Bending LiHeH⁵⁺

In shape I: Nuclei 1–3, of charges 3, 1, 2, are fixed in the xy plane with R₁₂ = 1.1, R₂₃ = 1.65 and an angle of 60° at 2, which the x axis bisects. The angle opens to 90° in II, 120° in III, 150° in IV and 170° in V. An electron in ℝ³ has H = −½Δ − Σ Zᵢ/rᵢ in atomic units, Zᵢ being the 3 charges and rᵢ its distances to them. How do I, II, III, IV and V rank by the ground energy E, and by E + U with the nuclear repulsion U?

Bounds are rounded outwards (lower ones down, upper ones up). Differences and the percentage come from the printed bounds.

First, each one's point group, its repulsion, and the upper bound from an atomic orbital exp(−Zᵢrᵢ) on the best site:
I (Cs): U = 3/1.1 + 6/√2.1175 + 2/1.65 is in [8.06264, 8.06265]. Site 1 feels the potential 1/1.1 + 2/1.46 ≈ 2.28, and gives E ≤ −6.77.
II (Cs): U = 3/1.1 + 2/1.65 + 6/√3.9325 is in [6.96503, 6.96504]. Site 1 feels the potential 1/1.1 + 2/1.98 ≈ 1.92, and gives E ≤ −6.41.
III (Cs): U = 3/1.1 + 2/1.65 + 6/√5.7475 is in [6.44211, 6.44212]. Site 1 feels the potential 1/1.1 + 2/2.40 ≈ 1.74, and gives E ≤ −6.23.
IV (Cs): U = 3/1.1 + 2/1.65 + 6/2.660108 is in [6.19494, 6.19495]. Site 1 feels the potential 1/1.1 + 2/2.66 ≈ 1.66, and gives E ≤ −6.15.
V (Cs): U = 3/1.1 + 2/1.65 + 6/2.739955 is in [6.12921, 6.12922]. Site 1 feels the potential 1/1.1 + 2/2.74 ≈ 1.64, and gives E ≤ −6.13.

By Lieb's monotonicity theorem, E can't fall if none of the 3 distances shrinks.
E(I) ≤ E(II): going from one to the other stretches R₁₃ from 1.46 to 1.98.
E(II) ≤ E(III): going from one to the other stretches R₁₃ from 1.98 to 2.40.
E(III) ≤ E(IV): going from one to the other stretches R₁₃ from 2.40 to 2.66.
E(IV) ≤ E(V): going from one to the other stretches R₁₃ from 2.66 to 2.74.

Write E = −k²/2. Relative to −½Δ + k²/2, each k/rᵢ has the eigenvalue 1/n on the nth shell of Sturmians (hydrogen orbitals with exponent k) about its site. Raising these to 1/(N+1) past shell N can only strengthen the attraction, and dropping them only weaken it, so finite matrices enclose E (Birman–Schwinger). The table has these enclosures, and how many of the 10 pairs they order.
N | I | II | III | IV | V | by E | by E+U | time
2 | [−8.09, −5.27] | [−8.07, −4.99] | [−8.07, −4.94] | [−8.07, −4.93] | [−8.07, −4.93] | 0 | 0 | 0.1 s
4 | [−7.11, −6.44] | [−6.88, −5.82] | [−6.82, −5.53] | [−6.81, −5.43] | [−6.81, −5.41] | 0 | 3 | 0.1 s
6 | [−6.95, −6.68] | [−6.62, −6.21] | [−6.49, −5.96] | [−6.44, −5.83] | [−6.43, −5.79] | 4 | 5 | 0.3 s
8 | [−6.90, −6.76] | [−6.54, −6.33] | [−6.39, −6.12] | [−6.32, −6.00] | [−6.31, −5.97] | 6 | 7 | 0.8 s
12 | [−6.861, −6.813] | [−6.488, −6.412] | [−6.320, −6.220] | [−6.25, −6.12] | [−6.23, −6.10] | 7 | 9 | 7.8 s

N = 12 leaves open IV/V in E + U. The ground state is invariant under its point group, and the same shells give a floor ρ under the second invariant level. So an invariant Gaussian trial function with variance σ² has Temple's E ≥ ⟨H⟩ − σ²/(ρ − ⟨H⟩).
IV: 246 functions (6.3 s) give E ≤ ⟨H⟩ ≤ −6.196834 and σ² ≤ 0.000478; with ρ = −3.91, E(IV) ≥ −6.196834 − 0.000478/2.286834 ≥ −6.19705.
V: 246 functions (6.0 s) give E ≤ ⟨H⟩ ≤ −6.174616 and σ² ≤ 0.000482; with ρ = −3.88, E(V) ≥ −6.174616 − 0.000482/2.294616 ≥ −6.17483.

With the best bounds above, the differences in E are II − I in [0.32, 0.45], III − II in [0.09, 0.26], IV − III in [0.032, 0.124] and V − IV in [0.02200, 0.02244]. So I < II < III < IV < V. The widest enclosure is 14% of the least difference between I and V, 0.63817. The differences in E + U are IV − V in [0.04328, 0.04374], III − IV in [0.123, 0.215], II − III in [0.26, 0.44] and I − II in [0.64, 0.78]. So V < IV < III < II < I.